The ground-state spin of Cr₈ as a fan of 6 triangles

All 8 sites are Cr³⁺ (s = 3/2). H = Σ J Sᵢ·Sⱼ over 13 bonds (model values, cm⁻¹):
J = 20 on 1–2, 2–3, 5–6, 6–7
J = 16 on 1–8, 3–8, 4–8, 5–8, 7–8
J = 12 on 3–4, 4–5
J = 4 on 2–8, 6–8
Without diagonalizing, which total spin from 0 to 12 has the least energy E(S)? M is the total Sᶻ.

Bounds are rounded outwards (lower ones down, upper ones up) unless marked “about”. Differences and the percentage come from the printed bounds.

Lieb–Mattis fails on the loop 1–2–8–1, with its 3 antiferromagnetic bonds. A best collinear state turns 2, 4, 6, 8 down and frustrates 2–8, 4–8, 6–8, for an energy −432 + 2×54 = −324 and |M| = 0.

S(A) sums the spins on the sites A, and a ⊗ b → c gives the sizes of two spins and of their sum. In a coupled state Sᵢ acts as gᵢS(A) (projection theorem), with g = 1 at first. Joining A to B adds the energy K times the product S(A)·S(B), where K = Σ J gᵢgⱼ over the bonds between them:
  Align S(1,3) to 3: g = 1/2.
  Align S(4,8) to 3: g = 1/2, inner bonds 16×2.25 = 36.
  Align S(5,7) to 3: g = 1/2.
  S(5,7) with S₆, 3 ⊗ 3/2 → 3/2: product (3.75 − 12 − 3.75)/2 = −6, K = 2×20×(1/2) = 20, energy −120; g scales by (12 − 6)/3.75 = 8/5 and −3/5.
  S(1,3) with S₂, 3 ⊗ 3/2 → 3/2: product (3.75 − 12 − 3.75)/2 = −6, K = 2×20×(1/2) = 20, energy −120; g scales by (12 − 6)/3.75 = 8/5 and −3/5.
  S(1,2,3) with S(5,6,7), 3/2 ⊗ 3/2 → 3: product (12 − 3.75 − 3.75)/2 = 2.25, K = 0, energy 0; g scales by 1/2 and 1/2.
  S(1,2,3,5,6,7) with S(4,8), 3 ⊗ 3 → 0: product (0 − 12 − 12)/2 = −12, K = 4×16×(2/5)×(1/2) + 2×4×(−3/10)×(1/2) + 2×12×(2/5)×(1/2) = 16.4, energy −196.8.
So min E ≤ 36 − 2×120 − 196.8 = −400.8, with S = 0. A matrix-product state certifies E(0) ≤ −411.4. Any sector with a lower bound above that is out.

Split H − 56M into solvable pieces, whose minima add up to a lower bound. M′ is a piece's own M:
  11.75 S₁·S₂ − 23.5M′ is least at 3/2 ⊗ 3/2 → 1: 11.75×(−2.75) − 23.5×1 = −55.8125; likewise S₆·S₇
  13.75 S₂·S₃ − 15M′ is least at 3/2 ⊗ 3/2 → 1: 13.75×(−2.75) − 15×1 = −52.8125; likewise S₅·S₆
  4 S₃·S₄ − 12M′ is least at 3/2 ⊗ 3/2 → 2: 4×(−0.75) − 12×2 = −27; likewise S₄·S₅
  5.25 S₂·S(1,3) − 13M′ is least at 3/2 ⊗ 3 → 3/2: 5.25×(−6) − 13×(3/2) = −51; likewise S₆·S(5,7)
  6 S₈·S(1,7) − 15M′ is least at 3/2 ⊗ 3 → 3/2: 6×(−6) − 15×(3/2) = −58.5
  7 S₈·S(1,3,5,7) is least at 3/2 ⊗ 6 → 9/2: 7×(−10.5) = −73.5
  1.5 S(1,2,8)² − 4.5M′ is least at spin 1/2: 1.5×0.75 − 4.5×(1/2) = −1.125; likewise S(6,7,8)²
  0.5 S(2,3,8)² is least at spin 1/2: 0.5×0.75 = 0.375; likewise S(5,6,8)²
  4 S(3,4,8)² − 16M′ is least at spin 3/2: 4×3.75 − 16×(3/2) = −9; likewise S(4,5,8)²
Bonds in several pieces get their full J: 11.75 + 5.25 + 3 = 20 on 1–2; 7 + 6 + 3 = 16 on 1–8; 13.75 + 5.25 + 1 = 20 on 2–3; 3 + 1 = 4 on 2–8; 8 + 4 = 12 on 3–4; 8 + 7 + 1 = 16 on 3–8; 2×8 = 16 on 4–8 (and bonds equivalent by symmetry). The pieces' fields total 23.5 + 15 + 13 + 4.5 = 56 on 1, 2, 6, 7; 16 + 15 + 13 + 12 = 56 on 3, 5; 2×16 + 2×12 = 56 on 4; 2×16 + 15 + 2×4.5 = 56 on 8. Subtract the squares' s(s+1) terms, 135. The sum is −2×55.8125 − 2×52.8125 − 2×27 − 2×51 − 58.5 − 73.5 − 2×1.125 + 2×0.375 − 2×9 − 135 = −659.75, so at M = S, E(S) ≥ −659.75 + 56S. That reaches −411.4 at S ≈ 4.43, and excludes S ≥ 5.

A moment bound minimizes ⟨H⟩ requiring only ⟨O†O⟩ ≥ 0 for spin polynomials O of a given degree (at degree 3, scalars and vectors on connected sites), and that S² acts as S(S+1) in the moments used. Optimality adds two facts about a sector's lowest state: ⟨[H, Sᵢ·Sⱼ×Sₖ]⟩ = 0, and ⟨[O, [H, O]]⟩ ≥ 0 for O = Σ c Sᵢ·Sⱼ. Certified bounds on E(S) (costs are for S = 0), with a dash where one wasn't run:
S | multiplets | degree 1 (16 moments, <0.1 s) ≥ | degree 2 (230, 0.1 s) ≥ | + optimality (230, 0.2 s) ≥ | + degree 3 (1195, 9 s) ≥ | trial ≤
0 | 364 | −540.01 | −412.47 | −412.10 | −411.43 | −411.40
1 | 1000 | −539.41 | −411.25 | −410.66 | −408.87 | −408.72
2 | 1400 | −531.38 | −402.73 | – | – | –
3 | 1505 | −513.82 | −383.18 | – | – | –
4 | 1351 | −485.46 | −349.02 | – | – | –
The spins not listed are already excluded.

Degree 1 removes none; degree 2 removes S = 1 to 4. E(0) is enclosed to 0.03 cm⁻¹ (0.0073% of 411.4). So the ground state has S = 0, as the collinear state suggests. The lowest level of another spin lies between −408.87 + 411.4 = 2.53 and −408.72 + 411.43 = 2.71 cm⁻¹ higher. In H − hM, no higher spin crosses before h = 2.53 cm⁻¹, about 2.7 T at g = 2 (0.9337 cm⁻¹ per tesla).

Uncertified, symmetrized ⟨Sᵢ·Sⱼ⟩ at S = 0 in the last relaxation (trial state in brackets), for one bond of each symmetry class: −3.08 (−3.08) on 1–2, −2.63 (−2.63) on 1–8, −2.78 (−2.78) on 2–3, 2.07 (2.08) on 2–8, −2.81 (−2.81) on 3–4, −2.38 (−2.38) on 3–8, 2.12 (2.12) on 4–8.